O₂¹⁴⁺ at a bond length of 0.25: a two-sided bound from Temple's inequality, with a James–Coolidge function

Electrons 1 and 2 move around two fixed nuclei on the z axis: A, of charge 8, at z = −0.125, and B, of charge 8, at z = 0.125. Electron 1's distances from them are a₁ and b₁, electron 2's are a₂ and b₂, u is the distance between the electrons, and ∇ acts on the coordinates of both. E is the ground-state energy. In atomic units, without the constant Coulomb energy between A and B,
  H = −∇²/2 + V, with V = −8/a₁ − 8/a₂ − 8/b₁ − 8/b₂ + 1/u.
The task is to bound E from both sides, without a basis set. Proved bounds are rounded outwards at each step, starting from unrounded values, and the window comes from the printed bounds.

Use the prolate spheroidal coordinates λ₁ = (a₁ + b₁)/0.25 and μ₁ = (a₁ − b₁)/0.25, let p₁ = λ₁² − μ₁², and likewise for electron 2, so that V = 1/u − 128λ₁/p₁ − 128λ₂/p₂. The ground state is unique and positive, so it is a function of λ₁, μ₁, λ₂, μ₂ and u that is symmetric in 1 and 2, and even when μ₁ and μ₂ both change sign. With Δ = ∇²,
  |∇λ₁|² = 64(λ₁² − 1)/p₁, |∇μ₁|² = 64(1 − μ₁²)/p₁, |∇u|² = 2, Δλ₁ = 128λ₁/p₁, Δμ₁ = −128μ₁/p₁, Δu = 4/u,
  ∇λ₁·∇u = (λ₁(p₁ − λ₂² − μ₂² + 64u²) + 2λ₂μ₁μ₂)/(2up₁),
  ∇μ₁·∇u = −(μ₁(−p₁ − λ₂² − μ₂² + 64u²) + 2λ₁λ₂μ₂)/(2up₁),
and likewise with 1 and 2 exchanged. The other products of gradients are 0.

Let E₁ be the next level among states of this form. On these states (H − E)(H − E₁) ≥ 0, as no level lies between. For a trial state with mean ⟨H⟩ < E₁ and variance σ² = ⟨H²⟩ − ⟨H⟩², that gives
  ⟨H⟩ − σ²/(E₁ − ⟨H⟩) ≤ E ≤ ⟨H⟩ (Temple's inequality).
E₁ may be replaced by a proved lower bound that is still above ⟨H⟩, but not by a variational estimate, which is too high. So first bound E₁ from below.

Leaving out the repulsion can only lower each level, and leaves sums of two orbital energies. The two orbitals have opposite angular momenta about the axis, and a larger angular momentum costs more. The lowest such state of this form is 1σg², and every other is at least as high as 1σg2σg, 1σu² or 1πu².

To bound the orbital energies from below, let T = (k² − ∇²)/2 for one electron, and let −U be its attraction to the nuclei. By the Birman–Schwinger principle, it has as many levels below −k²/2 as kT⁻¹U has eigenvalues above k. For one nucleus of charge Z, that operator's eigenvalues are Z/n, and its eigenfunctions are the Sturmians of shell n, which are hydrogen-like orbitals that all have the exponent k. Keep the shells n ≤ N on each nucleus, and raise its other eigenvalues to Z/(N + 1). The result is the constant 16/(N + 1) plus an operator of finite rank, whose eigenvalues come from the Sturmians' overlaps, such as (1 + kR) exp(−kR) for two 1s Sturmians a distance R apart. Solving for k, separately for each parity in x, y and z, gives these lower bounds:
  orbital | N = 1 | N = 2 | N = 3
  1σg | −80.65 | −73.09 | −71.65
  2σg | −32.01 | −25.37 | −23.89
  1σu | −61.06 | −47.82 | −44.81
  1πu | −32.01 | −28.09 | −27.61
Those for N = 3 were verified in interval arithmetic. They give −95.54 for 1σg2σg, −89.62 for 1σu² and −55.22 for 1πu², which proves E₁ ≥ −95.54.

Now take ψ = P exp(−S), with P a polynomial and S = α(λ₁ + λ₂). Then
  Hψ = (WP + ∇S·∇P − ΔP/2) exp(−S), with W = V + ΔS/2 − |∇S|²/2.
If every term of P has a factor 1 + u/2 or u², the pole 1/u cancels. The variance is the mean square of Hψ/ψ − ⟨H⟩, the deviation of the local energy. The tables of regions show where that is large, but do not steer the search. Each round screens the unused terms in a fixed list of 42, with rough integrals and exponents. It shortlists the three that look best and, at random, up to three that look poorer, optimizes these more accurately, and keeps whichever gives the least σ². From round 4 on, it also keeps the runner-up, not counting near-ties, if that cuts σ² by a further 12% or so. For each state that is kept, P is optimized again after S is rounded. These rounds are only computed, and the last state is then treated rigorously.

Start with S = 1.4(λ₁ + λ₂) and P = 1 + u/2.
Then ⟨H⟩ ≈ −133.0 and σ² ≈ 710. Temple's correction is about 710/37 ≈ 19.

Round 1. Of five regions, which may overlap, these have the largest shares of the variance:
  region | probability | share of σ² | mean deviation there
  an electron within 0.05 of a nucleus | 9% | 63% | −46
  μ₁μ₂ > 0.4 | 7% | 22% | −30
  μ₁μ₂ < −0.4 | 9% | 24% | −28
With the parameters that minimize σ² for each shortlisted term:
  term | its coefficient | ⟨H⟩ | σ²
  (1 + u/2)(λ₁μ₂² + λ₂μ₁²) | 0.25 | −135.58 | 107
  (1 + u/2)(μ₁² + μ₂²) | 0.50 | −135.87 | 23.5
  u³(λ₁ + λ₂) | 0.70 | −132.78 | 691
  (1 + u/2)(λ₁μ₁² + λ₂μ₂²) | 0.46 | −135.28 | 129
Keep (1 + u/2)(μ₁² + μ₂²). Rounded, S = 1.36(λ₁ + λ₂) and P = (1 + u/2)(1 + 0.5(μ₁² + μ₂²)).
Then ⟨H⟩ ≈ −135.87 and σ² ≈ 24. Temple's correction is about 24/40 ≈ 0.60.

Round 2. Of five regions, which may overlap, these have the largest shares of the variance:
  region | probability | share of σ² | mean deviation there
  an electron within 0.05 of a nucleus | 12% | 51% | 1
  μ₁μ₂ > 0.4 | 11% | 28% | −2
  μ₁μ₂ < −0.4 | 13% | 23% | −2
With the parameters that minimize σ² for each shortlisted term:
  term | its coefficient | ⟨H⟩ | σ²
  (1 + u/2)(λ₁ + λ₂) | no gain (meaning under about 1%)
  u²(λ₁μ₁μ₂ + λ₂μ₁μ₂) | −0.11 | −135.87 | 22.9
  (1 + u/2)(λ₁μ₁²μ₂² + λ₂μ₁²μ₂²) | 0.067 | −135.89 | 12.9
  (1 + u/2)(μ₁⁴μ₂² + μ₁²μ₂⁴) | 0.098 | −135.90 | 8.70
  μ₁²μ₂²(1 + u/2) | 0.20 | −135.90 | 11.4
Keep (1 + u/2)(μ₁⁴μ₂² + μ₁²μ₂⁴). Rounded, S = 1.35(λ₁ + λ₂) and P = (1 + u/2)(1 + 0.46(μ₁² + μ₂²) + 0.1(μ₁⁴μ₂² + μ₁²μ₂⁴)).
Then ⟨H⟩ ≈ −135.90 and σ² ≈ 8.7. Temple's correction is about 8.7/40 ≈ 0.22.

Round 3. Of five regions, which may overlap, these have the largest shares of the variance:
  region | probability | share of σ² | mean deviation there
  an electron within 0.05 of a nucleus | 12% | 28% | 0.7
  an electron over 0.3 from both nuclei | 9% | 16% | 2.7
  μ₁μ₂ > 0.4 | 12% | 16% | −0.8
With the parameters that minimize σ² for each shortlisted term:
  term | its coefficient | ⟨H⟩ | σ²
  u² | −0.61 | −135.93 | 5.98
  (1 + u/2)(λ₁μ₂² + λ₂μ₁²) | no gain
  u³ | −0.86 | −135.92 | 6.87
  u²(λ₁ + λ₂) | −0.11 | −135.93 | 6.42
Keep u². Rounded, S = 1.33(λ₁ + λ₂) and P = (1 + u/2)(1 + 0.46(μ₁² + μ₂²) + 0.1(μ₁⁴μ₂² + μ₁²μ₂⁴)) − 0.6u².
Then ⟨H⟩ ≈ −135.92 and σ² ≈ 6.0. Temple's correction is about 6.0/40 ≈ 0.15.

Round 4. Of five regions, which may overlap, these have the largest shares of the variance:
  region | probability | share of σ² | mean deviation there
  an electron within 0.05 of a nucleus | 12% | 38% | 0.3
  μ₁μ₂ > 0.4 | 12% | 16% | 0.3
  μ₁μ₂ < −0.4 | 13% | 17% | −0.7
With the parameters that minimize σ² for each shortlisted term:
  term | its coefficient | ⟨H⟩ | σ²
  (1 + u/2)(λ₁μ₂⁴ + λ₂μ₁⁴) | 0.0080 | −135.92 | 5.46
  (1 + u/2)(λ₁μ₁² + λ₂μ₂²) | no gain
  (1 + u/2)(λ₁λ₂μ₁² + λ₁λ₂μ₂²) | −0.0046 | −135.93 | 5.90
  (1 + u/2)(λ₁μ₁⁴ + λ₂μ₂⁴) | 0.019 | −135.92 | 4.99
  (1 + u/2)(μ₁⁴ + μ₂⁴) | 0.025 | −135.92 | 4.73
  u³ | no gain
Keep (1 + u/2)(μ₁⁴ + μ₂⁴). Rounded, S = 1.33(λ₁ + λ₂) and P = (1 + u/2)(1 + 0.43(μ₁² + μ₂²) + 0.08(μ₁⁴μ₂² + μ₁²μ₂⁴) + 0.025(μ₁⁴ + μ₂⁴)) − 0.6u².
Then ⟨H⟩ ≈ −135.92 and σ² ≈ 4.8. Temple's correction is about 4.8/40 ≈ 0.12.

Round 5. Of five regions, which may overlap, these have the largest shares of the variance:
  region | probability | share of σ² | mean deviation there
  an electron within 0.05 of a nucleus | 12% | 31% | −0.3
  μ₁μ₂ > 0.4 | 12% | 18% | −0.5
  μ₁μ₂ < −0.4 | 13% | 24% | −1.6
With the parameters that minimize σ² for each shortlisted term:
  term | its coefficient | ⟨H⟩ | σ²
  μ₁²μ₂²u² | −0.28 | −135.92 | 4.55
  u²(μ₁⁴ + μ₂⁴) | −0.19 | −135.93 | 4.17
  μ₁²μ₂²(1 + u/2) | 0.14 | −135.93 | 3.58
  u²(μ₁² + μ₂²) | −0.25 | −135.92 | 4.14
The table's best two together give σ² ≈ 2.86.
Keep μ₁²μ₂²(1 + u/2) and u²(μ₁² + μ₂²). Rounded, S = 1.325(λ₁ + λ₂) and P = (1 + u/2)(1 + 0.41(μ₁² + μ₂²) + 0.02(μ₁⁴μ₂² + μ₁²μ₂⁴) + 0.044(μ₁⁴ + μ₂⁴) + 0.15μ₁²μ₂²) − 0.6u² − 0.3u²(μ₁² + μ₂²).
Then ⟨H⟩ ≈ −135.93 and σ² ≈ 2.9. Temple's correction is about 2.9/40 ≈ 0.073.

Round 6. With the parameters that minimize σ² for each shortlisted term:
  term | its coefficient | ⟨H⟩ | σ²
  (1 + u/2)(λ₁μ₁μ₂ + λ₂μ₁μ₂) | −0.018 | −135.94 | 2.19
  (1 + u/2)(λ₁³ + λ₂³) | −0.0017 | −135.94 | 2.23
  μ₁³μ₂³(1 + u/2) | no gain
  (1 + u/2)(λ₁ + λ₂) | −0.015 | −135.93 | 2.82
  (1 + u/2)(λ₁² + λ₂²) | −0.0095 | −135.94 | 2.06
The table's best two together give σ² ≈ 1.56.
Keep (1 + u/2)(λ₁² + λ₂²) and (1 + u/2)(λ₁μ₁μ₂ + λ₂μ₁μ₂). Rounded, S = 1.31(λ₁ + λ₂) and P = (1 + u/2)(1 + 0.4(μ₁² + μ₂²) + 0.02(μ₁⁴μ₂² + μ₁²μ₂⁴) + 0.045(μ₁⁴ + μ₂⁴) + 0.15μ₁²μ₂² − 0.0074(λ₁² + λ₂²) − 0.015(λ₁μ₁μ₂ + λ₂μ₁μ₂)) − 0.45u² − 0.4u²(μ₁² + μ₂²).
Then ⟨H⟩ ≈ −135.95 and σ² ≈ 1.6. Temple's correction is about 1.6/40 ≈ 0.040.

Round 7. Of five regions, which may overlap, these have the largest shares of the variance:
  region | probability | share of σ² | mean deviation there
  an electron within 0.05 of a nucleus | 12% | 30% | −0.1
  μ₁μ₂ > 0.4 | 12% | 20% | 0.1
  μ₁μ₂ < −0.4 | 13% | 20% | −0.4
With the parameters that minimize σ² for each shortlisted term:
  term | its coefficient | ⟨H⟩ | σ²
  u²(λ₁ + λ₂) | 0.089 | −135.95 | 1.29
  u³(λ₁ + λ₂) | 0.076 | −135.95 | 1.28
  u³ | 0.65 | −135.95 | 1.24
  u²(λ₁μ₁² + λ₂μ₂²) | 0.068 | −135.95 | 1.49
Keep u³. Rounded, S = 1.3(λ₁ + λ₂) and P = (1 + u/2)(1 + 0.4(μ₁² + μ₂²) + 0.03(μ₁⁴μ₂² + μ₁²μ₂⁴) + 0.046(μ₁⁴ + μ₂⁴) + 0.14μ₁²μ₂² − 0.01(λ₁² + λ₂²) − 0.016(λ₁μ₁μ₂ + λ₂μ₁μ₂)) − 0.73u² − 0.5u²(μ₁² + μ₂²) + 0.7u³.
Then ⟨H⟩ ≈ −135.95 and σ² ≈ 1.3. Temple's correction is about 1.3/40 ≈ 0.033.

Round 8. With the parameters that minimize σ² for each shortlisted term:
  term | its coefficient | ⟨H⟩ | σ²
  (1 + u/2)(λ₁μ₂² + λ₂μ₁²) | −0.015 | −135.947 | 1.07
  μ₁μ₂(1 + u/2) | −0.027 | −135.947 | 1.18
  (1 + u/2)(λ₁²λ₂ + λ₁λ₂²) | no gain
  (1 + u/2)(λ₁²μ₂² + λ₂²μ₁²) | −0.0040 | −135.947 | 1.00
  (1 + u/2)(λ₁ + λ₂) | 0.074 | −135.949 | 0.848
Keep (1 + u/2)(λ₁ + λ₂). Rounded, S = 1.33(λ₁ + λ₂) and P = (1 + u/2)(1 + 0.46(μ₁² + μ₂²) + 0.03(μ₁⁴μ₂² + μ₁²μ₂⁴) + 0.05(μ₁⁴ + μ₂⁴) + 0.16μ₁²μ₂² − 0.02(λ₁² + λ₂²) − 0.018(λ₁μ₁μ₂ + λ₂μ₁μ₂) + 0.07(λ₁ + λ₂)) − 0.97u² − 0.41u²(μ₁² + μ₂²) + 0.86u³.
Then ⟨H⟩ ≈ −135.948 and σ² ≈ 0.88. Temple's correction is about 0.88/40 ≈ 0.022.

Round 9. Of five regions, which may overlap, these have the largest shares of the variance:
  region | probability | share of σ² | mean deviation there
  an electron within 0.05 of a nucleus | 12% | 30% | −0.2
  an electron over 0.3 from both nuclei | 8% | 24% | −0.1
  μ₁μ₂ > 0.4 | 12% | 22% | 0.2
With the parameters that minimize σ² for each shortlisted term:
  term | its coefficient | ⟨H⟩ | σ²
  (1 + u/2)(λ₁³ + λ₂³) | 0.0057 | −135.951 | 0.536
  u²(λ₁μ₁μ₂ + λ₂μ₁μ₂) | 0.054 | −135.949 | 0.779
  (1 + u/2)(λ₁²μ₁μ₂ + λ₂²μ₁μ₂) | 0.0073 | −135.949 | 0.744
  μ₁³μ₂³(1 + u/2) | no gain
The table's best two together give σ² ≈ 0.456.
Keep (1 + u/2)(λ₁³ + λ₂³) and (1 + u/2)(λ₁²μ₁μ₂ + λ₂²μ₁μ₂). Rounded, S = 1.33(λ₁ + λ₂) and P = (1 + u/2)(1 + 0.48(μ₁² + μ₂²) + 0.03(μ₁⁴μ₂² + μ₁²μ₂⁴) + 0.054(μ₁⁴ + μ₂⁴) + 0.17μ₁²μ₂² − 0.055(λ₁² + λ₂²) − 0.03(λ₁μ₁μ₂ + λ₂μ₁μ₂) + 0.13(λ₁ + λ₂) + 0.0054(λ₁³ + λ₂³) + 0.0068(λ₁²μ₁μ₂ + λ₂²μ₁μ₂)) − u² − 0.4u²(μ₁² + μ₂²) + 0.9u³.
Then ⟨H⟩ ≈ −135.951 and σ² ≈ 0.47. Temple's correction is about 0.47/40 ≈ 0.012.

Round 10. With the parameters that minimize σ² for each shortlisted term:
  term | its coefficient | ⟨H⟩ | σ²
  u²(λ₁μ₂² + λ₂μ₁²) | no gain
  (1 + u/2)(λ₁²λ₂ + λ₁λ₂²) | −0.00087 | −135.951 | 0.424
  μ₁μ₂u³ | no gain
  u²(λ₁μ₁μ₂ + λ₂μ₁μ₂) | no gain
  u⁴ | −1.1 | −135.951 | 0.405
  u³(λ₁ + λ₂) | −0.092 | −135.951 | 0.426
Keep u⁴. Rounded, S = 1.33(λ₁ + λ₂) and P = (1 + u/2)(1 + 0.49(μ₁² + μ₂²) + 0.03(μ₁⁴μ₂² + μ₁²μ₂⁴) + 0.054(μ₁⁴ + μ₂⁴) + 0.165μ₁²μ₂² − 0.0578(λ₁² + λ₂²) − 0.032(λ₁μ₁μ₂ + λ₂μ₁μ₂) + 0.136(λ₁ + λ₂) + 0.0059(λ₁³ + λ₂³) + 0.007(λ₁²μ₁μ₂ + λ₂²μ₁μ₂)) − 1.23u² − 0.43u²(μ₁² + μ₂²) + 1.9u³ − u⁴.
Then ⟨H⟩ ≈ −135.951 and σ² ≈ 0.42. Temple's correction is about 0.42/40 ≈ 0.011.

Round 11. Of five regions, which may overlap, these have the largest shares of the variance:
  region | probability | share of σ² | mean deviation there
  an electron within 0.05 of a nucleus | 12% | 33% | within ±0.05
  an electron over 0.3 from both nuclei | 8% | 26% | −0.1
  μ₁μ₂ > 0.4 | 12% | 33% | 0.1
With the parameters that minimize σ² for each shortlisted term:
  term | its coefficient | ⟨H⟩ | σ²
  μ₁²μ₂²u² | no gain
  (1 + u/2)(λ₁²λ₂ + λ₁λ₂²) | −0.00076 | −135.951 | 0.381
  (1 + u/2)(λ₁μ₂² + λ₂μ₁²) | no gain
Two more, within 2% of the best, are left out of the table.
Keep (1 + u/2)(λ₁²λ₂ + λ₁λ₂²). Rounded, S = 1.33(λ₁ + λ₂) and P = (1 + u/2)(1 + 0.49(μ₁² + μ₂²) + 0.03(μ₁⁴μ₂² + μ₁²μ₂⁴) + 0.055(μ₁⁴ + μ₂⁴) + 0.17μ₁²μ₂² − 0.056(λ₁² + λ₂²) − 0.034(λ₁μ₁μ₂ + λ₂μ₁μ₂) + 0.138(λ₁ + λ₂) + 0.0057(λ₁³ + λ₂³) + 0.008(λ₁²μ₁μ₂ + λ₂²μ₁μ₂) − 0.0007(λ₁²λ₂ + λ₁λ₂²)) − 1.3u² − 0.44u²(μ₁² + μ₂²) + 2u³ − u⁴.
Then ⟨H⟩ ≈ −135.951 and σ² ≈ 0.39. Temple's correction is about 0.39/40 ≈ 0.0098.
One more round still finds a gain, but only 11 rounds were planned, so stop here.

For the last state kept, Neumann's expansion of 1/u reduces the integrals to one dimension, where they were enclosed in interval arithmetic. One term of (Hψ)² has a factor 1/u², which that expansion can't treat. It is the square of a vector's component along the line between the electrons, and where they are close it was bounded by the whole vector's square, which adds a little to the variance. The result is ⟨H⟩ ≈ −135.951388 and σ² ≤ 0.393. Temple's correction is at most 0.393/40.4 ≤ 0.00973, which proves −135.96112 ≤ E ≤ −135.95138, a window of 0.0097.